A sum of squares for two coupled anharmonic coordinates

(a) A particle in two dimensions has H = −∇² + V with V = x²y² + y⁴/2 + 2x² (ħ²/2m = 1). E₀ is its lowest energy. Enclose E₀ between a sum of squares and a Gaussian.
(b) As in (a), with V = x²y² + 2y⁴ + 2x².
(c) As in (a), with V = x²y² + 9y⁴ + 2x².

Bounds are rounded outwards (lower ones down, upper ones up). Gaps and percentages come from the rounded numbers as printed.

(a) For any real vector field W, H = ΣAᵢ†Aᵢ + U with Aᵢ = ∂ᵢ + Wᵢ and U = V + div W − |W|². So E₀ ≥ min U.

W = (x, y) has div W = 2 and |W|² = x² + y², so
  U = x²y² + y⁴/2 + x² − y² + 2
    = (1/2)(y² − 1)² + x²y² + x² + 3/2
and E₀ ≥ 3/2 = 1.5.

W = (7x/5, 4y/5) has div W = 11/5 and |W|² = 49x²/25 + 16y²/25, so
  U = x²y² + y⁴/2 + x²/25 − 16y²/25 + 11/5
    = (1/2)(y² − 16/25)² + x²y² + x²/25 + 1247/625
and E₀ ≥ 1247/625 > 1.995.

Upper bound. Let ψ² be Gaussian with variances (α, β) and mean 0, so that its kinetic energy is 1/(4α) + 1/(4β). Here ⟨V⟩ = αβ + 3β²/2 + 2α. With α = 3/8 and β = 3/8, E₀ ≤ (2/3 + 2/3) + (9/64 + 27/128 + 3/4) = 935/384 < 2.435.

So 1.995 ≤ E₀ ≤ 2.435, a gap of 18% of the zero-point energy. Numerically (uncertified) E₀ ≈ 2.3974. On the same scale the lower bounds 1.500 and 1.995 miss it by 37% and 17%, and the upper by 1.6%.

(b) W = (7x/5, 7y/5) has div W = 14/5 and |W|² = 49x²/25 + 49y²/25, so
  U = x²y² + 2y⁴ + x²/25 − 49y²/25 + 14/5
    = 2(y² − 1/2)² + x²y² + x²/25 + y²/25 + 23/10
and E₀ ≥ 23/10 = 2.3.

Upper bound. Here ⟨V⟩ = αβ + 6β² + 2α. With α = 1/3 and β = 1/4, E₀ ≤ (3/4 + 1) + (1/12 + 3/8 + 2/3) = 23/8 = 2.875.

So 2.300 ≤ E₀ ≤ 2.875, a gap of 20% of the zero-point energy. Numerically (uncertified) E₀ ≈ 2.8446. On the same scale the lower bound misses it by 19%, and the upper by 1.1%.

(c) W = (7x/5, 7y/5) has div W = 14/5 and |W|² = 49x²/25 + 49y²/25, so
  U = x²y² + 9y⁴ + x²/25 − 49y²/25 + 14/5
    = 9(y² − 3/25)² + x²y² + x²/25 + y²/5 + 1669/625
and E₀ ≥ 1669/625 > 2.670.

W = (7x/5, 2y) has div W = 17/5 and |W|² = 49x²/25 + 4y², so
  U = x²y² + 9y⁴ + x²/25 − 4y² + 17/5
    = 9(y² − 2/9)² + x²y² + x²/25 + 133/45
and E₀ ≥ 133/45 > 2.955.

Upper bound. Here ⟨V⟩ = αβ + 27β² + 2α. With α = 1/3 and β = 1/6, E₀ ≤ (3/4 + 3/2) + (1/18 + 3/4 + 2/3) = 67/18 < 3.723.

So 2.955 ≤ E₀ ≤ 3.723, a gap of 21% of the zero-point energy. Numerically (uncertified) E₀ ≈ 3.6791. On the same scale the lower bounds 2.670 and 2.955 miss it by 27% and 20%, and the upper by 1.2%.